The Hartree–Fock weight in triplet HBF⁻, from energy moments

HBF⁻ lies in the yz plane, with z pointing from B to F and H on the +y side. It has B–H = 1.24 Å, B–F = 1.41 Å and ∠HBF = 121°. Ĥ is the Coulomb Hamiltonian of 12 electrons (4 more are frozen) in 9 orbitals: 3a′² 4a′² 5a′² 1a″² 6a′² 7a′¹ 2a″¹ of Hartree–Fock (ROHF) in aug-cc-pVDZ, and the 2 virtual combinations closest to the STO-3G space. Its rounded integrals define a finite-basis problem, not the continuum one. Energies are in mEh, with totals counted from E(ROHF) = −124.660 Eh. The spin-averaged Fock levels are 3a′ −1373 (88% on F), 4a′ −537 (76% on F), 5a′ −452 (88% on F), 1a″ −444 (94% on F), 6a′ −344 (47% on H), 7a′ 94 (91% on B), 2a″ 152, 8a′ 753 (72% on B) and 9a′ 864 (60% on B). Percentages are uncertified weights of orbitals on atoms and, below, of vectors in excitations i → a of the ROHF determinant (only the largest are listed).

ψ is the lowest of 1722 ³A″ states (in Cs), with energy E₀. Bound w = |⟨Φ|ψ⟩|², for the ROHF determinant Φ, from its Lanczos coefficients a_k (diagonal) and b_k, which encode its energy moments, and a sharp floor under the second level. Bounds are rounded outwards. Widths are taken from the printed bounds; other table entries, intermediate steps and diagnostics use unrounded values.

As exceptions, (V/D)², the share of the variance and the share of the slack come from the printed numbers.

The second ³A″ level (90% 6a′ → 7a′), rounded down, is β = 289. A verified Cholesky factorization of Ĥ − β plus a rank-one term proves that only ψ lies below it (this step needs the whole matrix, and is not timed below). So w is Φ's whole weight below 289. These are the heaviest excitations in ψ, each with the norm V and mean energy D of its part of ĤΦ, and the first-order weight (V/D)² (all uncertified):
excitation | coupling V | energy D | (V/D)² | weight in ψ
6a′² → 9a′² | 96 | 1668 | 0.0033 | 0.0036
4a′² → 8a′² | 93 | 1941 | 0.0023 | 0.0024
6a′² → 7a′ 9a′ | 35 | 1226 | 0.00081 | 0.0010
6a′ 7a′ → 8a′ 9a′ | 36 | 1318 | 0.00075 | 0.00088
3a′ 4a′ → 8a′² | 70 | 2897 | 0.00058 | 0.00081

Their V² make up 44% of the variance, b₁² = 239.20². With a₁ = 0, Cantelli's inequality gives w ≥ 289²/(289² + 239.20²) ≈ 0.593. Next, a₂ = 2063.46, so the Ritz values are 1031.73 ∓ √(1031.73² + 239.20²) = −27.37 and 2090.83. As E₀ is below the first, averaging (Ĥ − 2090.83)² in Φ gives w ≤ (239.20² + 2090.83²)/2118.20² ≈ 0.988 (Gauss). For the other side, the pivots of the Lanczos matrix minus β start from d₁ = −289, with d₂ = 2063.46 − 289 + 239.20²/289 = 1972.4. Closing the chain with a* = β + b₂²/d₂ = 289 + 842.91²/1972.4 = 649.2 makes β an eigenvalue, with the levels −51.9, 289 and 2475.6 (Gauss–Radau) and the lowest eigenvector (1, −0.2171, 0.2609). No spectrum with these moments has less weight below β (Chebyshev–Markov–Stieltjes), so w ≥ 1/(1 + 0.2171² + 0.2609²) ≈ 0.896.

Repeating this for 10 steps (29 ms to find a_k and b_k), the lowest levels also enclose E₀ (Lehmann, Ritz). The last column uses the uncertified w = 0.97980:
k | a_k | b_k | d_k | a* | E₀ ≥ | E₀ ≤ | w ≥ | w ≤ | width/(1 − w)
1 | 0 | 239 | −289 | 91 | −198.0 | 0 | 0.593 | 1 | 20
2 | 2063 | 843 | 1972 | 649 | −52.0 | −27.3 | 0.896 | 0.988 | 4.6
3 | 3083 | 1317 | 2434 | 1002 | −35.6 | −30.6 | 0.959 | 0.983 | 1.2
4 | 4116 | 2226 | 3114 | 1880 | −32.9 | −31.2 | 0.9729 | 0.9815 | 0.43
5 | 4843 | 2504 | 2963 | 2405 | −32.16 | −31.48 | 0.9767 | 0.9808 | 0.20
6 | 5650 | 2596 | 3246 | 2365 | −31.89 | −31.59 | 0.9783 | 0.9804 | 0.10
7 | 5913 | 3102 | 3548 | 3000 | −31.78 | −31.63 | 0.9790 | 0.9802 | 0.059
8 | 6624 | 3412 | 3623 | 3501 | −31.734 | −31.661 | 0.97941 | 0.98003 | 0.031
9 | 7509 | 3605 | 4008 | 3531 | −31.713 | −31.674 | 0.97958 | 0.97995 | 0.018
10 | 6916 | 3091 | 3385 | 3111 | −31.702 | −31.682 | 0.97968 | 0.97989 | 0.010

At k = 3, 87% of the slack is in the lower bound, whose spectrum puts 0.026 at 289. The true second level has 0.00011, and the heaviest excited levels have 0.00066 at 403 (77% 1a″ → 2a″), 0.00076 at 1529 (17% 6a′² → 8a′ 9a′) and 0.0020 at 1894 (40% 4a′² → 8a′²), uncertified. Lowering β to 129 or 32 would leave w ≥ 0.909 or 0.665. Knowing E₀ = −31.69 would give Eckart's w ≥ 289/320.69 ≈ 0.901, and Gordon's w ≤ 1/(1 + (31.69/239.20)²) ≈ 0.983, and then [0.969, 0.981] at k = 2, [0.9777, 0.9803] at k = 3 and [0.97902, 0.98002] at k = 4.

Varying B–F, with new orbitals each time:
B–F | b₁ | a₂ | b₂ | β | w ≥ (Cantelli) | w at k = 2 | w later | heaviest excitation
1.41 Å | 239 | 2063 | 843 | 289 | 0.593 | [0.896, 0.988] | [0.9767, 0.9808] at k = 5 | 0.36% 6a′² → 9a′²
1.60 Å | 224 | 1786 | 743 | 281 | 0.612 | [0.897, 0.986] | [0.9743, 0.9771] at k = 6 | 0.34% 4a′² → 8a′²
1.90 Å | 195 | 1549 | 617 | 231 | 0.584 | [0.895, 0.985] | [0.9720, 0.9764] at k = 6 | 0.25% 4a′² → 9a′²
2.30 Å | 166 | 1423 | 452 | 175 | 0.527 | [0.912, 0.987] | [0.9773, 0.9813] at k = 6 | 0.53% 4a′² → 9a′²